Weighted cluster bounds for the Kondo lattice model on the Lieb lattice at n = 1

Spin-½ electrons move on an infinite two-dimensional lattice with sites A, B and C in each cell. Each site i also has a localized spin ½, labelled i′. Each cell's bonds, with the far end's cell offset in brackets, are A–B, A–C, B–A(1,0), C–A(0,1). Coordination numbers are 4 for A, and 2 for B and C.

  H = −Σ_bonds t T_ij + Σ_sites J_K S_i·S_i′,

with T_ij = Σ_σ (c†_iσ c_jσ + h.c.) and S_i the spin at i. Here t = 1 and J_K = 1.5. There is n = 1 electron per site, and e is the ground-state energy per site. How well do clusters of 2 to 5 sites, and stars, bound e from below?

Bounds are rounded outwards (lower ones down, upper ones up), and levels are rounded down unless marked “about”. Unless stated otherwise, gaps and percentages come from the printed numbers.

Single bonds. Sharing each site's terms equally among its bonds writes H as a sum of two-site operators h.
  4 per cell (1 = A, 2 = B): h = −T_12 + 0.375 S_1·S_1′ + 0.75 S_2·S_2′. With N = 0 to 4 electrons the lowest levels are 0, −1.3397, −2.0798, −1.3397 and 0.
The minima add, so e ≥ 4 × (−2.0798)/3 ≥ −2.7731.

Stars. Give each site its own terms and half of each of its bonds. Its neighbours then enter through a single orbital 2, with hopping ½√(Σt²).
  A: Σt² = 4 × 1², so h = −T_12 + 1.5 S_1·S_1′, with lowest levels 0, −0.5625 − 0.0625√337 ≥ −1.7099, −2.1557, −0.5625 − 0.0625√337 ≥ −1.7099 and 0 for N = 0 to 4.
  B and C: Σt² = 2 × 1², so h = −√0.5 T_12 + 1.5 S_1·S_1′, with lowest levels 0, −0.5625 − 0.0625√209 ≥ −1.4661, −1.6638, −0.5625 − 0.0625√209 ≥ −1.4661 and 0 for N = 0 to 4.
So e ≥ [−2.1557 + 2 × (−1.6638)]/3 ≥ −1.8278.

Upper bounds come from trial states. Uncorrelated sites, filled at random so as to minimize just the on-site terms, have energy −1.125. A Fermi sea among frozen local spins (hardly any net spin) gives e ≤ −1.4306. Separate strips holding 7/8 of the bonds, in matrix-product states of bond dimension 120, give e ≤ −1.6337. A gap is the distance from a lower bound to −1.6337, relative to the energy −1.125 + 1.6337 = 0.5087 gained over the uncorrelated sites.

Anderson's clusters. Averaging a ground state over the lattice's symmetries keeps its energy and gives equivalent terms equal means. The equivalent sites are B ~ C. So if a cluster operator h has the same total coefficient, for each type of term, as one cell of H, then 3e = ⟨h⟩, which is at least the lowest level λ of h over all sectors of particle number and Sᶻ. Particle–hole symmetry makes a chemical potential unnecessary. A cluster's means refer to the lowest state of h, or to a mixture if there are several. The table gives the lower bound on e when each total is shared equally, and when the shares are optimized. Sites are named by position, so B10 is site B of cell (1,0).
row | sites | shape | bonds | largest sector | equal weights | optimized | gap | seconds
(a) | A00 B00 C00 | path | 2 | 56 | −2.2457 | −2.2457 | 120% | <0.1
(b) | A00 B00 A10 | path | 2 | 56 | −2.1325 | −2.1325 | 98% | <0.1
(c) | B01 C10 A11 B11 | star | 3 | 346 | −2.0113 | −2.0113 | 74% | <0.1
(d) | A00 B00 C00 A01 | path | 3 | 346 | −2.1669 | −2.0378 | 79% | 0.3
(e) | B01 C10 A11 B11 C11 | star | 4 | 2252 | −1.8702 | −1.8702 | 46% | 0.4
With equal weights (d) loses to some smaller cluster. No row reaches the star bound.

Number the sites as listed, from 1. Row (d) has bonds 12 13 34. In its certificate, h is the sum over rows of the coefficient times the average of the operators.
operators | equal share | mean at equal shares (uncertified) | optimized coefficient, rounded
T_ij, total −4:
  T_12 | 1/3 | 1.48 | −0.6
  T_13 | 1/3 | 0.93 | −2
  T_34 | 1/3 | 1.51 | −1.4
S_i·S_i′ on A, total 1.5:
  S_1·S_1′ | 1/2 | −0.23 | 1.26
  S_4·S_4′ | 1/2 | −0.32 | 0.24
S_i·S_i′ on B and C, total 3:
  S_2·S_2′ | 1/2 | −0.35 | 0.07
  S_3·S_3′ | 1/2 | −0.22 | 2.93
With 0, 1, 2, … electrons the lowest levels are about 0.00, −3.83, −5.51, −5.92, −6.113, −5.92, −5.51, −3.83, 0.00. The proved minimum gives e ≥ −6.1134/3 = −2.0378. Equal weights let ⟨T_34⟩ exceed ⟨T_13⟩ by 0.58, and the optimum brings both to about 1.25.

Reweighting (d) gains 0.1291, or 24% of its gap at equal weights. By the unrounded bounds of separate runs, reweighting only S_i·S_i′ gives 23% of that gain and only T_ij gives 20%.

The gap 0.4041 of (d) splits among the terms of H by the difference of their uncertified means:
term | coefficient per site | mean in the bound | in the best trial state | part of the gap
T_ij | −4/3 | 1.2533 | 0.6866 | 0.756
S_i·S_i′ on A | 0.5 | −0.2383 | −0.3613 | −0.062
S_i·S_i′ on B and C | 1 | −0.2476 | −0.5376 | −0.290

Result: −1.8278 ≤ e ≤ −1.6337, a gap of 38%. The lower bound comes from the stars, as worked above. The best mean-field energy found, −1.4306, is too high by 0.2031 to 0.3972.